Weighted cluster bounds for the Kondo–Heisenberg model on a chain with triangles and two sites per cell at n = 1

Spin-½ electrons move on an infinite one-dimensional lattice with sites A and B in each cell. Each site i also has a localized spin ½, labelled i′. Each cell's bonds, with the far end's cell offset in brackets, are of three types:
  α: A–B
  β: A–B(1), B–A(1)
  γ: B–B(1)
Coordination numbers are 3 for A, and 5 for B.

  H = Σ_bonds [−t T_ij + J′ S_i′·S_j′] + Σ_sites J_K S_i·S_i′,

with T_ij = Σ_σ (c†_iσ c_jσ + h.c.), n_i = n_i↑ + n_i↓ and S_i the spin at i. Here t = 1, J′ = 2 and J_K = 1. There is n = 1 electron per site, and e is the ground-state energy per site. How well do clusters of 2 to 5 sites bound e from below?

Bounds are rounded outwards (lower ones down, upper ones up), and levels are rounded down unless marked “about”. Unless stated otherwise, gaps and percentages come from the printed numbers.

Single bonds. Sharing each site's terms equally among its bonds writes H as a sum of two-site operators h.
  α, 1 per cell (1 = A, 2 = B): h = −T_12 + 2 S_1′·S_2′ + (1/3) S_1·S_1′ + 0.2 S_2·S_2′. With N = 0 to 4 electrons the lowest levels are −1.5, −2.5040, −3.5072, −2.5040 and −1.5.
  β, 2 per cell (1 = A, 2 = B): the same h as α.
  γ, 1 per cell (1 = B, 2 = B): h = −T_12 + 2 S_1′·S_2′ + 0.2(S_1·S_1′ + S_2·S_2′). The levels are −1.5, −0.55 − 0.1√381 ≥ −2.5020, −3.5040, −0.55 − 0.1√381 ≥ −2.5020 and −1.5.
The minima add, so e ≥ [−3.5072 + 2 × (−3.5072) − 3.504]/2 = −7.0128.

Upper bounds come from trial states. Uncorrelated sites, filled at random so as to minimize just the on-site terms, have energy −0.75. A Fermi sea among frozen local spins (a net spin of 0.07 per site) gives e ≤ −2.2176. Matrix-product states of bond dimension 16, 40 and 100 give e ≤ −2.3469, −2.5283 and −2.5906. A gap is the distance from a lower bound to −2.5906, relative to the energy −0.75 + 2.5906 = 1.8406 gained over the uncorrelated sites.

Anderson's clusters. Averaging a ground state over the lattice's symmetries keeps its energy and gives equivalent terms equal means. So if a cluster operator h has the same total coefficient, for each type of term, as one cell of H − μ Σ n_i, then 2e − 2μ = ⟨h⟩, which is at least the lowest level λ of h over all sectors of particle number and Sᶻ. Each bound has its own best μ, and a cluster's means refer to a mixture of the lowest states of h with the right density. The table gives the lower bound on e when each total is shared equally, and when the shares are optimized. Sites are named by position, so B1 is site B of cell 1.
row | sites | shape | bonds | largest sector | equal weights | optimized | gap | seconds
(a) | A0 B0 B1 | triangle | 1α 1β 1γ | 56 | −4.0254 | −3.8115 | 66% | 0.1
(b) | A0 B0 A1 B1 | two triangles | 2α 2β 1γ | 346 | −3.8103 | −3.8103 | 66% | <0.1
(c) | B0 A1 B1 B2 | two triangles | 1α 2β 2γ | 346 | −3.3388 | −3.1531 | 31% | 0.3
(d) | A0 B0 A1 B1 B2 | three triangles | 2α 3β 2γ | 2252 | −3.2256 | −3.0587 | 25% | 4
Optimized, (c) with 4 sites beats every equal-weight row.

Number the sites as listed, from 1. Row (a) has bonds α 12, β 13, γ 23. Its optimized weights, at μ = 2.11, round to
  h = −T_12 − 2 T_13 − T_23 + S_1·S_1′ − 0.01 S_2·S_2′ + 1.01 S_3·S_3′ + 2 S_1′·S_2′ + 4 S_1′·S_3′ + 2 S_2′·S_3′ − 2.11 n_1 − 0.47 n_2 − 1.64 n_3.
With 0, 1, 2, … electrons the lowest levels are about −3.00, −7.42, −11.839, −11.845, −11.841, −11.66, −11.44. The proved minimum gives e ≥ [−11.8447 + 2.11 × 2]/2 ≥ −3.8124. A separate certificate, not shown, has less rounded coefficients, and its own minimum over all particle numbers gives −3.8115.

Row (c) has bonds α 23, β 12 24, γ 13 34. In its certificate, at μ = 0.85, h is the sum over rows of the coefficient times the average of the operators.
operators | equal share | mean at equal shares (uncertified) | optimized coefficient, rounded
S_i·S_i′ on B, total 1:
  S_1·S_1′, S_4·S_4′ | 2/3 | −0.02 | 1.01
  S_3·S_3′ | 1/3 | −0.01 | −0.01
n_i on B, total −0.85:
  n_1, n_4 | 2/3 | 1.30 | −0.08
  n_3 | 1/3 | 0.41 | −0.77
The terms that leave no choice add −T_23 − 2(T_12 + T_24)/2 − (T_13 + T_34)/2 + S_2·S_2′ + 2 S_2′·S_3′ + 4(S_1′·S_2′ + S_2′·S_4′)/2 + 2(S_1′·S_3′ + S_3′·S_4′)/2 − 0.85 n_2.
The levels are about −2.50, −5.23, −7.92, −8.005, −8.009, −8.008, −8.002, −6.96, −5.90. The proved minimum gives e ≥ [−8.0087 + 0.85 × 2]/2 ≥ −3.1544. A separate certificate with less rounded coefficients gives −3.1531. Equal weights let ⟨n_1⟩ exceed ⟨n_3⟩ by 0.89, and the optimum brings both to about 0.98.

Reweighting (c) gains 0.1857, or 25% of its gap at equal weights. By the unrounded bounds of separate runs, reweighting only n_i gives 95% of that gain and only S_i·S_i′ gives under 1%.

The gap 0.5625 of (c) splits among the terms of H by the difference of their uncertified means:
term | coefficient per site | mean in the bound | in the best trial state | part of the gap
T_ij on α bonds | −0.5 | 1.0362 | 0.8819 | 0.077
T_ij on β bonds | −1 | 1.0671 | 0.8245 | 0.243
T_ij on γ bonds | −0.5 | 0.5452 | 0.6821 | −0.068
S_i·S_i′ on A | 0.5 | −0.0626 | −0.0470 | 0.008
S_i·S_i′ on B | 0.5 | −0.0821 | −0.0483 | 0.017
S_i′·S_j′ on α bonds | 1 | 0.2314 | −0.4657 | −0.697
S_i′·S_j′ on β bonds | 2 | −0.4934 | −0.3318 | 0.323
S_i′·S_j′ on γ bonds | 1 | −0.4675 | 0.1929 | 0.660

Result: −3.0587 ≤ e ≤ −2.5906, a gap of 25%. The lower bound comes from row (d), by a separate certificate that is not shown. The best mean-field energy found, −2.2176, is too high by 0.3730 to 0.8411.